Intermediate Hamiltonians for an exponential wall

In the continuum in three dimensions, H = −∇² + V(r) (ħ = 1, mass ½), with V(r) = 4e^r. Bound the lowest level E with ℓ = 0 and with ℓ = 1, by splitting off a solvable harmonic Hamiltonian H₀ and projecting the rest on N functions. Errors, in brackets, are relative to the kinetic energy.

Bounds are rounded outwards (lower ones down, upper ones up). Errors come from the printed numbers.

Write H = H₀ + W with W > 0. By Cauchy–Schwarz, W ≥ Σ|i⟩(B⁻¹)ᵢⱼ⟨j| for any N functions, where Bᵢⱼ = ⟨i|1/W|j⟩. Bazley takes H₀'s lowest eigenstates, so the levels are bounded below by those of an N×N matrix, but capped at the first level of H₀ that is left out. Ritz's upper bound uses ⟨i|W|j⟩ in place of B⁻¹. Integrals and eigenvalues are enclosed in interval arithmetic, and errors are measured from the middle of a validated node count's interval. The tables give that matrix's lowest eigenvalue, the cap, and the resulting bounds.

For ℓ = 0, 12.307673 < E < 12.307674, with a kinetic energy near 3.61, and the next level is between 21.870913 and 21.870914, with a kinetic energy near 8.64. The base potential 4 + 4r² leaves W = −4 − 4r² + 4e^r. H₀'s levels begin 10, 18 and 26, and its first two reduced radial functions are r e^(−r²) and (1 − 4r²/3)r e^(−r²). In the first, ⟨1/W⟩ ≈ 0.505456, whose inverse 1.97841 replaces ⟨W⟩ ≈ 2.43107. For N = 2, with normalized functions, B ≈ [[0.505456, 0.188995], [0.188995, 0.394745]] and B⁻¹ ≈ [[2.40982, −1.15377], [−1.15377, 3.08568]].
N | matrix's lowest | cap | lower | Ritz | lower, next level
1 | 11.978 | 18 | 11.97 (9.4%) | 12.44 (3.7%) | 18.00 (45%)
2 | 12.2590 | 26 | 12.259 (1.3%) | 12.3111 (0.095%) | 21.23 (7.4%)
3 | 12.2837 | 34 | 12.283 (0.68%) | 12.30865 (0.027%) | 21.793 (0.90%)
4 | 12.2936 | 42 | 12.293 (0.41%) | 12.30817 (0.014%) | 21.841 (0.35%)
6 | 12.30220 | 58 | 12.3022 (0.15%) | 12.30779 (0.0032%) | 21.857 (0.16%)

Lowering the base to 4r² − 8 makes W more nearly constant, but lowers the caps. In its lowest state, ⟨1/W⟩ ≈ 0.0696636, whose inverse 14.3547 replaces ⟨W⟩ ≈ 14.4311. For N = 2, with normalized functions, B ≈ [[0.06966357, 0.004754357], [0.004754357, 0.06289022]] and B⁻¹ ≈ [[14.42915, −1.090811], [−1.090811, 15.98319]].
N | matrix's lowest | cap | lower | Ritz | lower, next level
1 | 12.3547 | 6 | 6.00 (175%) | 12.44 (3.7%) | 6.0 (184%)
2 | 12.30619 | 14 | 12.3061 (0.044%) | 12.3111 (0.095%) | 14.00 (91%)
3 | 12.30648 | 22 | 12.3064 (0.035%) | 12.30865 (0.027%) | 21.8694 (0.018%)
4 | 12.306831 | 30 | 12.30683 (0.023%) | 12.30817 (0.014%) | 21.8695 (0.016%)
6 | 12.307341 | 46 | 12.30734 (0.0092%) | 12.30779 (0.0032%) | 21.87001 (0.010%)
The cap sets the lower bound on E at N = 1.
The lowered base gives the better lower bound on E at N = 2, 3, 4 and 6.

For ℓ = 1, 17.1166768 < E < 17.1166769, with a kinetic energy near 5.99, and the next level is between 26.87746 and 26.87747, with a kinetic energy near 11.4. With the base 4 + 4r², H₀'s levels begin 14, 22 and 30, and its first two reduced radial functions are r²e^(−r²) and (1 − 4r²/5)r²e^(−r²). In the first, ⟨1/W⟩ ≈ 0.3511426, whose inverse 2.84785 replaces ⟨W⟩ ≈ 3.32554. For N = 2, with normalized functions, B ≈ [[0.3511426, 0.1188179], [0.1188179, 0.2851872]] and B⁻¹ ≈ [[3.31522, −1.38122], [−1.38122, 4.08193]].
N | matrix's lowest | cap | lower | Ritz | lower, next level
1 | 16.848 | 22 | 16.84 (4.6%) | 17.33 (3.6%) | 22.0 (43%)
2 | 17.1028 | 30 | 17.102 (0.25%) | 17.1191 (0.040%) | 26.29 (5.2%)
3 | 17.11145 | 38 | 17.1114 (0.088%) | 17.11694 (0.0044%) | 26.818 (0.52%)
4 | 17.11319 | 46 | 17.1131 (0.060%) | 17.11688 (0.0034%) | 26.8694 (0.071%)
6 | 17.11566 | 62 | 17.1156 (0.018%) | 17.116718 (0.00069%) | 26.8727 (0.042%)

Lowering the base to 4r² − 8 makes W more nearly constant, but lowers the caps. In its lowest state, ⟨1/W⟩ ≈ 0.0657817, whose inverse 15.2018 replaces ⟨W⟩ ≈ 15.3255. For N = 2, with normalized functions, B ≈ [[0.065781656, 0.0055114133], [0.0055114133, 0.058978133]] and B⁻¹ ≈ [[15.321767, −1.4317949], [−1.4317949, 17.089236]].
N | matrix's lowest | cap | lower | Ritz | lower, next level
1 | 17.2018 | 10 | 10.00 (119%) | 17.33 (3.6%) | 10.0 (148%)
2 | 17.116209 | 18 | 17.11620 (0.0080%) | 17.1191 (0.040%) | 18.0 (78%)
3 | 17.116311 | 26 | 17.11631 (0.0061%) | 17.11694 (0.0044%) | 26.00 (7.7%)
4 | 17.116368 | 34 | 17.11636 (0.0053%) | 17.11688 (0.0034%) | 26.87691 (0.0049%)
6 | 17.116576 | 50 | 17.11657 (0.0018%) | 17.116718 (0.00069%) | 26.87700 (0.0041%)
The cap sets the lower bound on E at N = 1.
The lowered base gives the better lower bound on E at N = 2, 3, 4 and 6.